Counting the levels of the Debye-screened Cornell potential for bottom–charm mesons

In the continuum in three dimensions, H = −0.4∇² + V(r), in GeV and GeV⁻¹, for a reduced mass of 1.25, with V(r) = −0.5e^(−0.1r)/r + 2(1 − e^(−0.1r)). For E = 1.6, 1.4 and 1.1, limit the number N(ℓ) of levels below E with angular momentum ℓ, and the total Σ(2ℓ + 1)N(ℓ).

Limits and their constants are rounded outwards to the digits shown (lower ones down, upper ones up), before being turned into whole counts. The tables' limits and the percentages come from the printed numbers.

In t = ln r, N(ℓ) counts the levels of −d²/dt² − q below −λ², where λ = ℓ + ½ and q = r²(E − V)/0.4. At E = 1.6, q = (1.25r + 5r²)e^(−0.1r) − r², which peaks at r ≈ 9.6 and vanishes at 16.2. As q ≤ 88.88 ≤ 9.5², only ℓ ≤ 8 can count (Hardy). Each nodal interval needs its own share of ∫q₊^p dt, where q₊ = max(q, 0) (Bargmann for p = 1, otherwise Glaser–Martin–Grosse–Thirring):
∫q₊ dt ≈ 119.561, times 1/2, gives N ≤ 59.79/λ
∫q₊² dt ≈ 7246.9, times 3/16, gives N ≤ 1359/λ³
∫q₊⁴ dt ≈ 3.9895×10⁷, times 945/8192, gives N ≤ 4603000/λ⁷
∫√q₊ dt ≈ 19.766, times 2/π, gives N ≤ 12.59, as V is monotonic (Calogero–Cohn)
Solvable wells in t, with y ∝ r^b, give both limits. Morse's c + A(2y − y²) has ⌈(√A − √(λ² − c))/|b| − ½⌉ levels. Pöschl and Teller's c + Ay/(1 + y)² has ⌈(√(A + b²/4) − 2√(λ² − c))/b − ½⌉ levels. A negative count means none. Interval arithmetic proves:
(a) Aimed at ℓ = 6, y = (r/9.6)^(5/4) allows q ≥ −21.39 + 110(2y − y²), so N ≥ ⌈7.890 − 4√(λ² + 21.39)/5⌉.
(b) Aimed at ℓ = 0, y = (r/10)^(3/2) allows q ≥ −0.73 + 86(2y − y²), so N ≥ ⌈5.682 − 2√(λ² + 0.73)/3⌉.
(c) Aimed at ℓ = 6, y = (r/8.7)⁴ allows q ≤ 30.71 + 276y/(1 + y)², so N ≤ ⌈3.684 − √(λ² − 30.71)/2⌉ for λ² > 30.71.
(d) Aimed at ℓ = 0, y = r/9.6 allows q ≤ 90(2y − y²), so N ≤ ⌈8.987 − λ⌉.
The table has the three integral limits that depend on λ, which are to be rounded down, and the lettered ones, which are to be rounded up. Then come the range that all the limits prove, Calogero and Cohn's included, and the true N from a validated node count.
ℓ | p=1 | p=2 | p=4 | (a) | (b) | (c) | (d) | proved | N
0 | 119.6 | 10900 | 590000000 | 4.16 | 5.02 | none | 8.49 | 6–9 | 6
1 | 39.9 | 403 | 270000 | 4.0003 | 4.53 | none | 7.49 | 5–8 | 5
2 | 23.92 | 86.98 | 7550 | 3.68 | 3.92 | none | 6.49 | 4–7 | 5
3 | 17.1 | 31.7 | 716 | 3.25 | 3.28 | none | 5.49 | 4–6 | 4
4 | 13.3 | 14.92 | 124 | 2.72 | 2.62 | none | 4.49 | 3–5 | 3
5 | 10.9 | 8.17 | 30.3 | 2.14 | 1.97 | none | 3.49 | 3–4 | 3
6 | 9.20 | 4.95 | 9.39 | 1.50 | 1.31 | 1.99 | 2.49 | 2 | 2
7 | 7.98 | 3.23 | 3.45 | 0.84 | 0.64 | 1.16 | 1.49 | 1–2 | 1
8 | 7.04 | 2.22 | 1.44 | 0.14 | −0.02 | 0.47 | 0.49 | 1 | 1
The total, 192, is bracketed by 6 + 15 + 20 + 28 + 27 + 33 + 26 + 15 + 17 = 187 and 9 + 24 + 35 + 42 + 45 + 44 + 26 + 30 + 17 = 272. For ℓ ≤ 8, Bargmann alone allows 1038, and all the integrals 502. Numerically, as λ rises from ½, N drops at λ ≈ 1.08, 2.69, 4.27, 5.80, 7.29 and 8.73. These have Σλ ≈ 29.86 and Σλ³ ≈ 1346, which are 50% and 99% of their Lieb–Thirring limits, 59.79 and 1359.

At E = 1.4, q = (1.25r + 5r²)e^(−0.1r) − 1.5r², which peaks at r ≈ 7.4 and vanishes at 12.2. As q ≤ 52.92 ≤ 7.5², only ℓ ≤ 6 can count. The integrals are about 69.476, 2484.7, 4826600 and 15.132, so N ≤ 34.74/λ, 465.9/λ³, 556800/λ⁷ and 9.64.
(a) Aimed at ℓ = 4, y = (r/7.4)^(5/4) allows q ≥ −16.55 + 69(2y − y²), so N ≥ ⌈6.145 − 4√(λ² + 16.55)/5⌉.
(b) Aimed at ℓ = 0, y = (r/7.4)^(3/2) allows q ≥ −0.64 + 49(2y − y²), so N ≥ ⌈25/6 − 2√(λ² + 0.64)/3⌉.
(c) Aimed at ℓ = 4, y = (r/6.7)³ allows q ≤ 8.42 + 192y/(1 + y)², so N ≤ ⌈4.146 − 2√(λ² − 8.42)/3⌉ for λ² > 8.42.
(d) Aimed at ℓ = 0, y = r/7.4 allows q ≤ 53(2y − y²), so N ≤ ⌈6.781 − λ⌉.
ℓ | p=1 | p=2 | p=4 | (a) | (b) | (c) | (d) | proved | N
0 | 69.5 | 3730 | 71300000 | 2.86 | 3.53 | none | 6.29 | 4–7 | 4
1 | 23.2 | 139 | 32600 | 2.67 | 3.03 | none | 5.29 | 4–6 | 4
2 | 13.9 | 29.9 | 913 | 2.32 | 2.41 | none | 4.29 | 3–5 | 3
3 | 9.93 | 10.9 | 86.6 | 1.85 | 1.77 | 2.85 | 3.29 | 2–3 | 2
4 | 7.72 | 5.12 | 14.91 | 1.29 | 1.11 | 1.86 | 2.29 | 2 | 2
5 | 6.32 | 2.81 | 3.66 | 0.67 | 0.46 | 1.04 | 1.29 | 1–2 | 1
6 | 5.35 | 1.70 | 1.14 | 0.01 | −0.20 | 0.27 | 0.29 | 1 | 1
The total, 87, is bracketed by 4 + 12 + 15 + 14 + 18 + 11 + 13 = 87 and 7 + 18 + 25 + 21 + 18 + 22 + 13 = 124.

At E = 1.1, q = (1.25r + 5r²)e^(−0.1r) − 2.25r², which peaks at r ≈ 5.2 and vanishes at 8.28. As q ≤ 23.41 ≤ 5.5², only ℓ ≤ 4 can count. The integrals are about 30.563, 477.23, 180300 and 10.233, so N ≤ 15.29/λ, 89.49/λ³, 20800/λ⁷ and 6.52.
(a) Aimed at ℓ = 0, y = (r/5.2)^(3/2) allows q ≥ −0.15 + 22(2y − y²), so N ≥ ⌈2.626 − 2√(λ² + 0.15)/3⌉.
(b) Aimed at ℓ = 3, y = (r/4.8)⁴ allows q ≤ 8.71 + 64y/(1 + y)², so N ≤ ⌈1.562 − √(λ² − 8.71)/2⌉ for λ² > 8.71.
(c) Aimed at ℓ = 0, y = r/4.8 allows q ≤ 24(2y − y²), so N ≤ ⌈4.399 − λ⌉.
ℓ | p=1 | p=2 | p=4 | (a) | (b) | (c) | proved | N
0 | 30.6 | 716 | 2670000 | 2.20 | none | 3.90 | 3–4 | 3
1 | 10.2 | 26.6 | 1220 | 1.59 | none | 2.90 | 2–3 | 2
2 | 6.12 | 5.73 | 34.1 | 0.93 | none | 1.90 | 1–2 | 2
3 | 4.37 | 2.09 | 3.24 | 0.27 | 0.63 | 0.90 | 1 | 1
4 | 3.40 | 0.99 | 0.56 | −0.39 | −0.13 | −0.10 | 0 | 0
The total, 26, is bracketed by 3 + 6 + 5 + 7 = 21 and 4 + 9 + 10 + 7 = 30.